A particle in a polyiamond of 32 triangles

·· ▼A ▲B ▼C ▲D ▼E ▲F ·· ·· ·· ··
·· ▲G ▼H ▲I ▼J ▲K ▼L ▲M ▼N ▲O ▼P
▲Q ▼R ▲S ▼T ▲U ▼V ▲W ▼X ▲Y ▼Z ··
·· ·· ▼a ·· ▼b ▲c ▼d ▲e ▼f ·· ··

These equilateral triangles of side 1 are joined along their common edges. Bound the lowest eigenvalue λ₁ of the continuum −∇² with hard walls. Which corners limit the accuracy?

Bounds are rounded outwards (lower ones down, upper ones up), and the tabulated levels μ are rounded down. Gaps come from the printed bounds.

The area is 8√3, so Faber–Krahn gives λ₁ ≥ 1.311. Along the three lattice directions, chord lengths ℓ are at most (5, 4, 4) in I, J and T; (5, 4, 3) in H, K, L, M, U, V, W, X and Y; (4, 4, 3) in D and E. Each chord costs at least π²/ℓ², |∇ψ|² is 2/3 of the three squared derivatives' sum, and no triangle, listed or not, has a smaller Σ1/ℓ² than the first, so λ₁ ≥ (2π²/3)(1/25 + 1/16 + 1/16) ≥ 1.085.

Crouzeix–Raviart functions are linear on each triangle and match only at edge midpoints. Their lowest level μ obeys μu = 16u − 4s, where s sums u over the other edges of an edge's two triangles. By Collatz–Wielandt, the largest s/u for any positive u on the 39 inner edges bounds μ from below:

edge | u | s | s/u ≤
AB | 19 | 27 + 41 = 68 | 3.579
BC | 27 | 19 + 41 + 35 = 95 | 3.519
BH | 41 | 19 + 27 + 37 + 66 = 149 | 3.635
CD | 35 | 27 + 34 + 66 = 127 | 3.629
DE | 34 | 35 + 66 + 22 = 123 | 3.618
DJ | 66 | 35 + 34 + 82 + 88 = 239 | 3.622
EF | 22 | 34 + 45 = 79 | 3.591
FL | 45 | 22 + 79 + 62 = 163 | 3.623
GH | 37 | 41 + 25 + 66 = 132 | 3.568
GR | 25 | 37 + 17 + 35 = 89 | 3.560
HI | 66 | 41 + 37 + 82 + 78 = 238 | 3.607
IJ | 82 | 66 + 66 + 78 + 88 = 298 | 3.635
IT | 78 | 66 + 82 + 59 + 75 = 282 | 3.616
JK | 88 | 66 + 82 + 79 + 92 = 319 | 3.625
KL | 79 | 45 + 88 + 92 + 62 = 287 | 3.633
KV | 92 | 88 + 79 + 83 + 84 = 334 | 3.631
LM | 62 | 45 + 79 + 39 + 61 = 224 | 3.613
MN | 39 | 62 + 61 + 18 = 141 | 3.616
MX | 61 | 62 + 39 + 70 + 50 = 221 | 3.623
NO | 18 | 39 + 10 + 15 = 64 | 3.556
OP | 10 | 18 + 15 = 33 | 3.300
OZ | 15 | 18 + 10 + 25 = 53 | 3.534
QR | 17 | 25 + 35 = 60 | 3.530
RS | 35 | 25 + 17 + 59 + 26 = 127 | 3.629
ST | 59 | 78 + 35 + 26 + 75 = 214 | 3.628
Sa | 26 | 35 + 59 = 94 | 3.616
TU | 75 | 78 + 59 + 83 + 50 = 270 | 3.600
UV | 83 | 92 + 75 + 50 + 84 = 301 | 3.627
Ub | 50 | 75 + 83 + 23 = 181 | 3.620
VW | 84 | 92 + 83 + 70 + 59 = 304 | 3.620
WX | 70 | 61 + 84 + 59 + 50 = 254 | 3.629
Wd | 59 | 84 + 70 + 31 + 29 = 214 | 3.628
XY | 50 | 61 + 70 + 25 + 25 = 181 | 3.620
YZ | 25 | 15 + 50 + 25 = 90 | 3.600
Yf | 25 | 50 + 25 + 15 = 90 | 3.600
bc | 23 | 50 + 31 = 81 | 3.522
cd | 31 | 59 + 23 + 29 = 111 | 3.581
de | 29 | 59 + 31 + 15 = 105 | 3.621
ef | 15 | 25 + 29 = 54 | 3.600

So μ ≥ 16 − 4×149/41 = 60/41, from BH and IJ. Liu's bound 1/λ₁ ≤ 1/μ + (0.1893h)² allows for what such functions miss on triangles of side h. With h = 1 it gives λ₁ ≥ 1.390. From above, take a continuous piecewise linear ψ with these values on the lattice with h = 1/2, where dots lie on the wall:

     ·   ·   ·   ·   ·   ·   ·
       ·   2   5   7   7   6   ·
         ·   7  12  14  13   9   ·   ·   ·   ·   ·
       ·   6  12  17  19  17  12   7   4   1   ·
     ·   4   9  14  18  20  18  13   8   3   ·
   ·   2   5   8  12  17  18  16  11   5   ·
 ·   ·   ·   2   ·   9  13  13  11   6   ·
           ·   ·   ·   5   7   7   4   ·
             ·       ·   ·   ·   ·   ·

With Σψ² = 5685 and Σψψ′ = 15216 over neighbouring pairs, λ₁ ≤ 32(17055 − 15216)/(17055 + 15216) ≤ 1.824. On finer meshes, the same two methods give:

h | edges | μ | lower | upper | gap/upper | time
1/2 | 174 | 1.639 | 1.615 | 1.813 | 11% | 20 ms
1/4 | 732 | 1.6826 | 1.676 | 1.744 | 3.9% | 40 ms
1/8 | 3000 | 1.6988 | 1.697 | 1.722 | 1.5% | 90 ms
1/16 | 12144 | 1.70499 | 1.7045 | 1.7137 | 0.54% | 1.1 s (also bounding λ₂ to λ₅)

The finest mesh also proves λ₂ ≥ ρ = 3.23. For a normalized trial state u of energy Λ < ρ and a field σ with div σ = −Λu, let η² = ∫|σ − ∇u|². Lehmann–Goerisch gives 1/λ₁ ≤ 1/Λ + ρη²/(Λ²(ρ − Λ)).

degree | triangles | η² | lower | upper Λ | gap/upper | time
2 | 128 | 0.016 | 1.687 | 1.721 | 2.0% | 20 ms
4 | 128 | 0.00381 | 1.7033 | 1.71145 | 0.48% | 30 ms
2 | 208, graded | 0.00232 | 1.7062 | 1.7112 | 0.29% | 20 ms
4 | 288, graded | 1.8×10⁻⁵ | 1.709039 | 1.7090782 | 0.0023% | 60 ms

At a corner of angle θ, ψ grows as r to the power 180°/θ. With degree 4 and no grading, the small triangles that touch singular corners hold these shares of η²:

corner shared by | angle | exponent | share
STUab | 300° | 3/5 | 79.7%
FLMN | 240° | 3/4 | 13.5%
ABGH | 240° | 3/4 | 4.4%
QRSa | 240° | 3/4 | 1.9%
the other three together | – | – | 0.2%

The rest of the mesh holds 0.3%.